A particle in a convex hexagon

The vertices are A(0, 0), B(4, 0), C(5, 1), D(5, 4), E(2, 3) and F(0, 2). Bound the lowest eigenvalue λ of the continuum −∇² with hard walls.

Bounds are rounded outwards (lower ones down, upper ones up), and mean energies are rounded up. Gaps and errors come from the printed bounds.

Each side has a linear function d that vanishes on it, and a point's distance from it is d/|∇d|.

side | function | length | value at (3, 3/2) | length/distance
AB | d₁ = y | 4 | 3/2 | 8/3
BC | d₂ = y + 4 − x | √2 | 5/2 | 4/5
CD | d₃ = 5 − x | 3 | 2 | 3/2
DE | d₄ = x + 7 − 3y | √10 | 11/2 | 20/11
EF | d₅ = x + 4 − 2y | √5 | 4 | 5/4
FA | d₆ = x | 2 | 3 | 2/3

The area is S = 15, the perimeter P = 15.8126, and the last column adds up to Q = 8.7015. As 2d₁ + d₂ + d₄ = 11, the inradius is R ≤ 11/(2 + √2 + √10) ≤ 1.673. With j = 2.4048255… the first zero of J₀, the classical inequalities for convex regions give:

name | inequality | bound
Hersch | λ ≥ (π/2R)² | 0.8815
Makai | λ ≥ (πP/4S)² | 0.6854
Faber–Krahn | λ ≥ πj²/S | 1.211
Pólya–Szegő | λ ≤ j²Q/2S | 1.678
Pólya | λ ≤ (πP/2S)² | 2.742

Next, |∇ψ|² = (1/10)(∂xψ − 3∂yψ)² + (1/10)(3∂xψ + ∂yψ)². The longest chords in these directions are (11/10)×(1, −3) (between B and (29/10, 33/10)) and (5/3)×(3, 1) (between F and (5, 11/3)). On a chord t×v, the squared derivative along v costs at least π²/t², so λ ≥ π²(10/121 + 9/250) ≥ 1.170.

Barta's bound is the infimum of −∇²φ/φ for a positive φ. With φ = d₁ d₃ d₄^0.9 d₅^0.1 d₆^0.8 that ratio is

0.9/d₄² + 0.45/d₅² + 0.16/d₆² + 5.4/(d₁d₄) + 0.4/(d₁d₅) + 1.8/(d₃d₄) + 0.2/(d₃d₅) + 1.6/(d₃d₆) − 1.26/(d₄d₅) − 1.44/(d₄d₆) − 0.16/(d₅d₆).

Exact Bernstein coefficients on 18 triangles show it to be at least 1.09. At (3, 1.6), where d = (1.6, 2.6, 2, 5.2, 3.8, 3), it is 1.093. This bound is below Faber–Krahn's.

Crouzeix–Raviart elements prove λ₂ ≥ 2.73, so Temple's bound is mean − variance/(2.73 − mean). The trial states are d₁d₂d₃d₄d₅d₆ times a polynomial. The mean energy and variance below belong to the polynomial that is best for Temple, and Rayleigh's upper bound has its own.

degree | terms | mean | variance | Temple | Rayleigh | gap/Rayleigh | time
0 | 1 | 1.622 | 1.725 | 0.065 | 1.622 | 96% | 6 ms
1 | 3 | 1.622 | 1.705 | 0.083 | 1.595 | 95% | 9 ms
2 | 6 | 1.597 | 1.46 | 0.308 | 1.508 | 80% | 10 ms
4 | 15 | 1.596 | 1.24396 | 0.499 | 1.479 | 66% | 20 ms
6 | 28 | 1.583 | 1.0634 | 0.655 | 1.470 | 55% | 30 ms
8 | 45 | 1.572 | 0.919 | 0.778 | 1.4652 | 47% | 50 ms

Lehmann–Goerisch with 696 quintic finite-element functions gives 1.460852 ≤ λ ≤ 1.460855. Measured from the latter, Temple's error at degree 8 is about 160 times Rayleigh's. At E, with 171.9°, ψ grows as r^1.05, but these polynomials as r².